Closed-form bounds for a C₂₁H₁₅ radical with four hexagons in the Hubbard model

The molecule is C₂₁H₁₅, with the SMILES [CH2]c1cccc2c(-c3ccccc3)cc3ccccc3c12. Its 21 carbons, numbered in that order, have one π orbital each, and the 24 bonds are 1–2–…–13, 14–15–…–21, 2–21, 6–21, 7–14, 8–13 and 15–20. The Hamiltonian is H = −t Σ hᵢⱼ + U Σ nᵢ↑nᵢ↓, where hᵢⱼ = Σσ (c†ᵢσ cⱼσ + h.c.) hops along a bond. Here t = 1 and U = 8, so energies are in units of t.

We bracket E₀, the lowest energy of this finite lattice model with 21 π electrons, from the bond graph and its spectrum. Working figures are rounded, while bounds come from interval arithmetic.

Bounds are rounded outwards (lower ones down, upper ones up), and working figures to the nearest. Gaps and percentages come from the printed bounds, and a percentage after “at least” is rounded down.

The graph is bipartite, with the 11 atoms 1, 3, 5, 7, 9, 11, 13, 15, 17, 19 and 21 on one sublattice and 10 on the other, so by Lieb's theorem the ground state has spin 1/2. Its adjacency matrix A has one zero eigenvalue, and the others are ±x, where y = x² solves y¹⁰ − 24y⁹ + 242y⁸ − … + 207 = 0. So x = 2.51901, 2.12430, 1.98902, 1.64210, 1.32961, 1.21290, 1.12494, 1, 0.82676 and 0.54883. Dropping the repulsion gives E₀ ≥ −2Σx ≥ −28.635.

At half filling the repulsion equals 4Σ(nᵢ − 1)². Give each atom all of its repulsion and half of each hop. Its d neighbours act as one orbital with hopping √d/2, so that star's lowest energy is 2 − √(4 + d). With one of degree 1, 13 of degree 2 and seven of degree 3, E₀ ≥ −0.2361 − 13×0.4495 − 7×0.6458 = −10.6002.

Langer and Mattis's bound splits H − 42 by spin, into two copies of Tσ + 2Σsᵢ(nᵢσ − ½), where Tσ is one spin's hopping and sᵢ = 2nᵢ,−σ − 1 = ±1 is conserved. With s the diagonal matrix of those signs, each is at least −½tr√(A² + 4 − 2(As + sA)). Changing sign on one sublattice reverses only the last term, so by concavity it can be dropped:
E₀ ≥ 42 − tr√(A² + 4) ≈ 42 − 2(3.21643 + 2.91764 + 2.82067 + 2.58776 + 2.40164 + 2.33904 + 2.29467 + 2.23607 + 2.16415 + 2.07394) − 2 = −10.10402, and the certified bound is E₀ ≥ −10.105.

For upper bounds, let the two spins fill the negative levels of −A with opposite staggered potentials ±Δ. At Δ = 3.7, with ω = √(x² + Δ²), each eigenvalue ±x contributes −x²/ω to the hopping energy and Δ/ω to the total staggered moment.

x | eigenvalues | ω | x²/ω | Δ/ω
2.51901 | 2 | 4.47609 | 1.41762 | 0.82661
2.12430 | 2 | 4.26646 | 1.05770 | 0.86723
1.98902 | 2 | 4.20074 | 0.94179 | 0.88080
1.64210 | 2 | 4.04802 | 0.66613 | 0.91403
1.32961 | 2 | 3.93165 | 0.44965 | 0.94108
1.21290 | 2 | 3.89373 | 0.37782 | 0.95025
1.12494 | 2 | 3.86723 | 0.32723 | 0.95676
1.00000 | 2 | 3.83275 | 0.26091 | 0.96536
0.82676 | 2 | 3.79124 | 0.18029 | 0.97593
0.54883 | 2 | 3.74048 | 0.08053 | 0.98918
0.00000 | 1 | 3.70000 | 0.00000 | 1.00000

The hopping energy is −11.51934, and the moment per atom is m = 0.930212. Each atom's double occupancy is (1 − mᵢ²)/4, and uneven moments only lower the total, so this spin-density wave's repulsion is at most 42(1 − m²) ≈ 5.65764, and E₀ ≤ −5.861. A self-consistent unrestricted determinant reaches −5.871, with |n↑ − n↓| = 0.97 (1), 0.94 (3, 4, 5, 9, 10, 11, 12, 13, 14, 16, 17, 18, 19) and 0.91 (2, 6, 7, 8, 15, 20, 21) on the atoms in brackets.

A product of singlets puts the six-electron ground state on the hexagons {2, 3, 4, 5, 6, 21}, {8, 9, 10, 11, 12, 13} and {15, 16, 17, 18, 19, 20} (at most −2.0481 each) and the two-electron one on 7–14 (4 − √20 = −0.4721), and leaves one electron on atom 1. The other five bonds average to zero, so E₀ ≤ −6.616.

With the product of singlets, −10.105 ≤ E₀ ≤ −6.616, a gap of 53% of that state's binding energy from separate atoms. A matrix-product state of bond dimension 200 reaches −7.574, so at least 27% of that gap is on the upper side. The ground state is also a trial state at any other U′, with energy E₀ + (U′ − 8)D, where D = Σ⟨nᵢ↑nᵢ↓⟩. Langer and Mattis's bound is −15.601 at U′ = 4 and −4.980 at U′ = 18.5, so (−4.980 + 7.574)/10.5 ≤ D ≤ (−7.574 + 15.601)/4. The mean double occupancy D/21 therefore lies between 0.011 and 0.096.